Power iteration with two-sided bounds for the transverse-field Ising model on a star with four arms

The bonds ⟨ij⟩ are 1–2, 1–3, 1–4, 1–5. With Pauli matrices, H = Σ J ZᵢZⱼ − Σ h Xᵢ. Enclose the lowest eigenvalue E₀ for
  (a) J = −1; h = 4
  (b) J = 2; h = 1 on site 1 and 4 elsewhere
  (c) J = −1; h = 3
  (d) J = −1; h = 2

Bounds are rounded outwards (lower ones down, upper ones up). Percentages come from the rounded numbers as printed.

(a) No off-diagonal element is positive, so by Perron–Frobenius some ground state is nonnegative and has every symmetry. Up to the site permutations (2 3 4 5) and (2 3), and flipping all spins, the amplitudes (with their weights) are ψ₁ on ↑↑↑↑↑ (2), ψ₂ on ↓↑↑↑↑ (2), ψ₃ on ↑↓↑↑↑ (8), ψ₄ on ↓↓↑↑↑ (8), ψ₅ on ↑↓↓↑↑ (12). The weight w counts the configurations that share an amplitude. H is symmetric for the squared norm Σ wψ², and ⟨H⟩ = Σ wψ(Hψ)/Σ wψ². On the amplitudes, H acts as
  (Hψ)₁ = −4ψ₁ − 4ψ₂ − 16ψ₃
  (Hψ)₂ = −4ψ₁ + 4ψ₂ − 16ψ₄
  (Hψ)₃ = −4ψ₁ − 2ψ₃ − 4ψ₄ − 12ψ₅
  (Hψ)₄ = −4ψ₂ − 4ψ₃ + 2ψ₄ − 12ψ₅
  (Hψ)₅ = −8ψ₃ − 8ψ₄ − 4ψ₅

For any positive ψ, E₀ lies between the least and the greatest ratio Hψ/ψ (Collatz–Wielandt), taken entry by entry. A well-chosen constant minus H amplifies the ground state. Apply −1 − H repeatedly, removing common factors. Each row gives valid bounds, rounded outwards, with the first entry that sets each, and the best are kept:
ψ | Hψ | least ratio | greatest ratio
(1, 1, 1, 1, 1) | (−24, −16, −22, −18, −20) | −24.0000 (ψ₁) | −16.0000 (ψ₂)
(23, 15, 21, 17, 19) | (−488, −304, −430, −338, −380) | −21.2174 (ψ₁) | −19.8823 (ψ₄)
(465, 289, 409, 321, 361) | (−9560, −5840, −8294, −6482, −7284) | −20.5592 (ψ₁) | −20.1772 (ψ₅)
The last ψ has ⟨H⟩ = −87604352/4325920 ≤ −20.2510.

Hence −20.5592 ≤ E₀ ≤ −20.2510, a gap of 1.9% of the trial energy's depth below the best unsymmetrized configuration (at −4). Numerically (uncertified) E₀ ≈ −20.2519, so the lower bound has over 99% of the slack.

(b) Now
  (Hψ)₁ = 8ψ₁ − ψ₂ − 16ψ₃
  (Hψ)₂ = −ψ₁ − 8ψ₂ − 16ψ₄
  (Hψ)₃ = −4ψ₁ + 4ψ₃ − ψ₄ − 12ψ₅
  (Hψ)₄ = −4ψ₂ − ψ₃ − 4ψ₄ − 12ψ₅
  (Hψ)₅ = −8ψ₃ − 8ψ₄ − ψ₅

Apply −H repeatedly:
ψ | Hψ | least ratio | greatest ratio
(1, 1, 1, 1, 1) | (−9, −25, −13, −21, −17) | −25.0000 (ψ₂) | −9.0000 (ψ₁)
(9, 25, 13, 21, 17) | (−161, −545, −209, −401, −289) | −21.8000 (ψ₂) | −16.0769 (ψ₃)
(161, 545, 209, 401, 289) | (−2601, −10937, −3677, −7461, −5169) | −20.0679 (ψ₂) | −16.1552 (ψ₁)
The last ψ has ⟨H⟩ = −60767776/3284000 ≤ −18.5041.

Hence −20.0679 ≤ E₀ ≤ −18.5041, a gap of 15% of the trial energy's depth below the best unsymmetrized configuration (at −8). Numerically E₀ ≈ −18.5779, so the lower bound has 95% of the slack.

(c) Now
  (Hψ)₁ = −4ψ₁ − 3ψ₂ − 12ψ₃
  (Hψ)₂ = −3ψ₁ + 4ψ₂ − 12ψ₄
  (Hψ)₃ = −3ψ₁ − 2ψ₃ − 3ψ₄ − 9ψ₅
  (Hψ)₄ = −3ψ₂ − 3ψ₃ + 2ψ₄ − 9ψ₅
  (Hψ)₅ = −6ψ₃ − 6ψ₄ − 3ψ₅

Apply −H repeatedly:
ψ | Hψ | least ratio | greatest ratio
(1, 1, 1, 1, 1) | (−19, −11, −17, −13, −15) | −19.0000 (ψ₁) | −11.0000 (ψ₂)
(19, 11, 17, 13, 15) | (−313, −169, −265, −193, −225) | −16.4737 (ψ₁) | −14.8461 (ψ₄)
(313, 169, 265, 193, 225) | (−4939, −2579, −4073, −2941, −3423) | −15.7796 (ψ₁) | −15.2133 (ψ₅)
The last ψ has ⟨H⟩ = −26381280/1720352 ≤ −15.3348.

Hence −15.7796 ≤ E₀ ≤ −15.3348, a gap of 3.9% of the trial energy's depth below the best unsymmetrized configuration (at −4). Numerically E₀ ≈ −15.3378, so the lower bound has over 99% of the slack.

(d) Now
  (Hψ)₁ = −4ψ₁ − 2ψ₂ − 8ψ₃
  (Hψ)₂ = −2ψ₁ + 4ψ₂ − 8ψ₄
  (Hψ)₃ = −2ψ₁ − 2ψ₃ − 2ψ₄ − 6ψ₅
  (Hψ)₄ = −2ψ₂ − 2ψ₃ + 2ψ₄ − 6ψ₅
  (Hψ)₅ = −4ψ₃ − 4ψ₄ − 2ψ₅

Apply −H repeatedly:
ψ | Hψ | least ratio | greatest ratio
(1, 1, 1, 1, 1) | (−14, −6, −12, −8, −10) | −14.0000 (ψ₁) | −6.0000 (ψ₂)
(7, 3, 6, 4, 5) | (−82, −34, −64, −40, −50) | −11.7143 (ψ₁) | −10.0000 (ψ₄)
(41, 17, 32, 20, 25) | (−454, −174, −336, −208, −258) | −11.0732 (ψ₁) | −10.2352 (ψ₂)
(227, 87, 168, 104, 129) | (−2426, −938, −1772, −1076, −1346) | −10.7817 (ψ₂) | −10.3461 (ψ₄)
The last ψ has ⟨H⟩ = −6625024/630208 ≤ −10.5124.

Hence −10.7817 ≤ E₀ ≤ −10.5124, a gap of 4.1% of the trial energy's depth below the best unsymmetrized configuration (at −4). Numerically E₀ ≈ −10.5143, so the lower bound has over 99% of the slack.